Eleven strictly correlated electrons in a power-law dot with a dome-shaped core

In the continuous plane, eleven electrons have a density ρ that is the sum of a part ∝ (1 − r²/4)³ for r < 2, holding 3, and a part ∝ (1 + r²/36)⁻⁴, holding 8. Pairs at distance d repel with w = 1/d − 1/√(d² + 4). V is the least mean repulsion of any plan, a joint distribution of the 11 positions with density ρ.

Bounds on V are rounded outwards (lower ones down, upper ones up), and percentages come from the printed numbers unless stated otherwise.

A first bound uses only ∫r²ρ = 3·0.8 + 8·18 = 146.4. As Σ_{i<j} d² = 11Σ|r_i|² − |Σr_i|², the mean d² of the 55 pairs is at most (1/5)·146.4 = 29.28, and since w is falling and convex in d², V is at least 55 times w at that d²: V ≥ 0.63.

Upper bounds. The mean number N(r) within r is 1, 2, … at r = 0.548, 0.821, 1.09, 1.41, 1.90, 2.47, 3.06, 3.73, 4.60, 6.00. Cut ρ into 2200 thin annuli of equal weight, deal them into 200 equally likely configurations, optimize each one's angles and rotate it at random. Placing electrons at N(r) = t, 1 + t, 2 + t, … for 0 < t < 1 gives V ≤ 4.6653, the zigzag t, 2 − t, 2 + t, 4 − t, 4 + t, … gives 4.5901, and annealing the deal gives 4.5727 (11 s).

Lower bounds. Suppose w ≥ g = u(r) + u(r′) + Σ_{l≤L} K_l(r, r′) cos lθ at all radii and mutual angles θ, where each kernel K_l is positive semidefinite. Summed over all pairs and self-pairs, its term is a sum of squared multipole moments, which average at least those of ρ (zero for l > 0). So V ≥ 10∫ρu + ½∬ρρK₀ − ½Σ∫ρK_l(r, r). A semidefinite program finds g in 20 radial splines, and interval arithmetic checks it everywhere, lowering it slightly where needed. Gaps to the best plan are relative to its repulsion:
L | unknowns | V ≥ | gap | time | g at r = r′ = 2.2
0 | 210 | 2.7494 | 40% | 7 s | 0.0204
1 | 420 | 4.0622 | 11% | 14 s | 0.0484 + 0.0405 cos θ
2 | 630 | 4.4605 | 2.5% | 13 s | 0.0739 + 0.0774 cos θ + 0.0239 cos 2θ
3 | 840 | 4.5487 | 0.52% | 18 s | 0.0905 + 0.1026 cos θ + 0.0414 cos 2θ + 0.0099 cos 3θ
4 | 1050 | 4.5542 | 0.40% | 25 s | 0.0944 + 0.1087 cos θ + 0.0460 cos 2θ + 0.0133 cos 3θ + 0.0018 cos 4θ
6 | 1470 | 4.5549 | 0.39% | 38 s | 0.0938 + 0.1076 cos θ + 0.0453 cos 2θ + 0.0129 cos 3θ + 0.0016 cos 4θ + 0.0001 cos 5θ + 0.0003 cos 6θ
8 | 1890 | 4.5565 | 0.35% | 58 s | 0.0942 + 0.1079 cos θ + 0.0452 cos 2θ + 0.0131 cos 3θ + 0.0018 cos 4θ + 0.0001 cos 5θ + 0.0006 cos 6θ + 0.0005 cos 7θ + 0.0001 cos 8θ
12 | 2730 | 4.5567 | 0.35% | 93 s | 0.0942 + 0.1079 cos θ + 0.0453 cos 2θ + 0.0131 cos 3θ + 0.0017 cos 4θ + 0.0001 cos 5θ + 0.0006 cos 6θ + 0.0005 cos 7θ + 0.0001 cos 8θ
Terms of g under 0.00005 in size are left out.

So 4.5567 ≤ V ≤ 4.5727. What follows is uncertified. In the best plan, multipole fluctuations account for 9% of the unrounded gap (l = 0), 15% (l = 1), 5% (l = 2), 4% (l = 3) and 2% (l = 4). The rest is any other l, w − g on the plan's pairs, and discretization.

The bound's derivative approximates the Kantorovich potential v = δV/δρ; a trap −v would balance the repulsion. The last three columns are averages over the best plan, for an electron at r and for the count within r:
r | N(r) | ρ | v − v(9.3) | outward force | distance to nearest neighbour | count's variance
0.24 | 0.21 | 1.1 | 2.77 | 0.63 | 1.0 | 0.16
0.42 | 0.61 | 1.0 | 2.61 | 1.0 | 1.0 | 0.24
0.74 | 1.69 | 0.81 | 2.21 | 1.3 | 1.0 | 0.24
1 | 2.68 | 0.59 | 1.86 | 1.3 | 1.1 | 0.33
1.4 | 3.97 | 0.30 | 1.38 | 1.1 | 1.3 | 0.49
1.9 | 4.99 | 0.15 | 0.937 | 0.73 | 1.6 | 0.25
2.5 | 6.05 | 0.11 | 0.600 | 0.44 | 2.0 | 0.50
3.1 | 7.07 | 0.082 | 0.394 | 0.27 | 2.4 | 0.20
3.9 | 8.22 | 0.052 | 0.234 | 0.15 | 3.0 | 0.35
4.9 | 9.27 | 0.027 | 0.127 | 0.077 | 3.7 | 0.31
7 | 10.39 | 0.0068 | 0.0332 | 0.024 | 5.0 | 0.24
9.3 | 10.80 | 0.0016 | 0 | 0.0081 | 7.2 | 0.16

How closely the rounded series for g follow w at r = r′ = 2.2:
θ | w | L = 1 | L = 2 | L = 4 | L = 12
15° | 1.2606 | 0.0875 | 0.1694 | 0.2495 | 0.2476
30° | 0.4436 | 0.0835 | 0.1529 | 0.2106 | 0.2083
45° | 0.2114 | 0.0770 | 0.1286 | 0.1601 | 0.1599
60° | 0.1182 | 0.0687 | 0.1007 | 0.1116 | 0.1124
75° | 0.0742 | 0.0589 | 0.0732 | 0.0742 | 0.0740
90° | 0.0510 | 0.0484 | 0.0500 | 0.0502 | 0.0501
105° | 0.0379 | 0.0379 | 0.0332 | 0.0367 | 0.0375
120° | 0.0301 | 0.0282 | 0.0233 | 0.0295 | 0.0301
150° | 0.0224 | 0.0133 | 0.0188 | 0.0224 | 0.0224
180° | 0.0204 | 0.0079 | 0.0204 | 0.0202 | 0.0203

Each program's dual is a relaxed pair distribution. In any plan 11 + 2⟨Σ_{i<j} cos lθ⟩ is a mean square, but these distributions need to keep it nonnegative only for l ≤ L:
l | L = 1 | L = 2 | L = 4 | L = 12 | plan
1 | 0.3 | 0.7 | 0.5 | 0.5 | 0.4
2 | −89 | 0.6 | 1.7 | 1.7 | 2.6
3 | 38 | −66 | 0.7 | 0.7 | 0.6
4 | 93 | 54 | 11 | 10 | 11
5 | −28 | 3 | 18 | 19 | 17
6 | −44 | 52 | 25 | 16 | 22

Some of the plan's configurations, as radii and angles from the outermost, with their repulsion before rounding:
13 at 0°, 4.8 at 171°, 3.6 at 235°, 3.4 at 107°, 3.0 at 313°, 2.8 at 30°, 1.4 at 171°, 1.1 at 260°, 1.0 at 81°, 0.89 at 349°, 0.17 at 182°: repulsion 4.48
9.0 at 0°, 5.3 at 164°, 3.8 at 231°, 3.5 at 99°, 2.8 at 310°, 2.4 at 24°, 1.6 at 165°, 1.2 at 254°, 0.98 at 79°, 0.74 at 343°, 0.29 at 180°: repulsion 4.51
7.3 at 0°, 5.4 at 138°, 4.3 at 205°, 3.1 at 75°, 3.0 at 293°, 2.1 at 4°, 1.6 at 142°, 1.4 at 235°, 0.81 at 61°, 0.72 at 315°, 0.38 at 179°: repulsion 4.54
6.6 at 0°, 6.0 at 131°, 4.2 at 198°, 3.1 at 71°, 3.0 at 293°, 1.9 at 2°, 1.7 at 138°, 1.5 at 235°, 0.76 at 62°, 0.67 at 311°, 0.45 at 178°: repulsion 4.56
6.4 at 0°, 5.6 at 102°, 3.9 at 166°, 3.8 at 284°, 2.4 at 55°, 2.0 at 222°, 1.8 at 347°, 1.4 at 120°, 0.84 at 287°, 0.56 at 185°, 0.52 at 40°: repulsion 4.62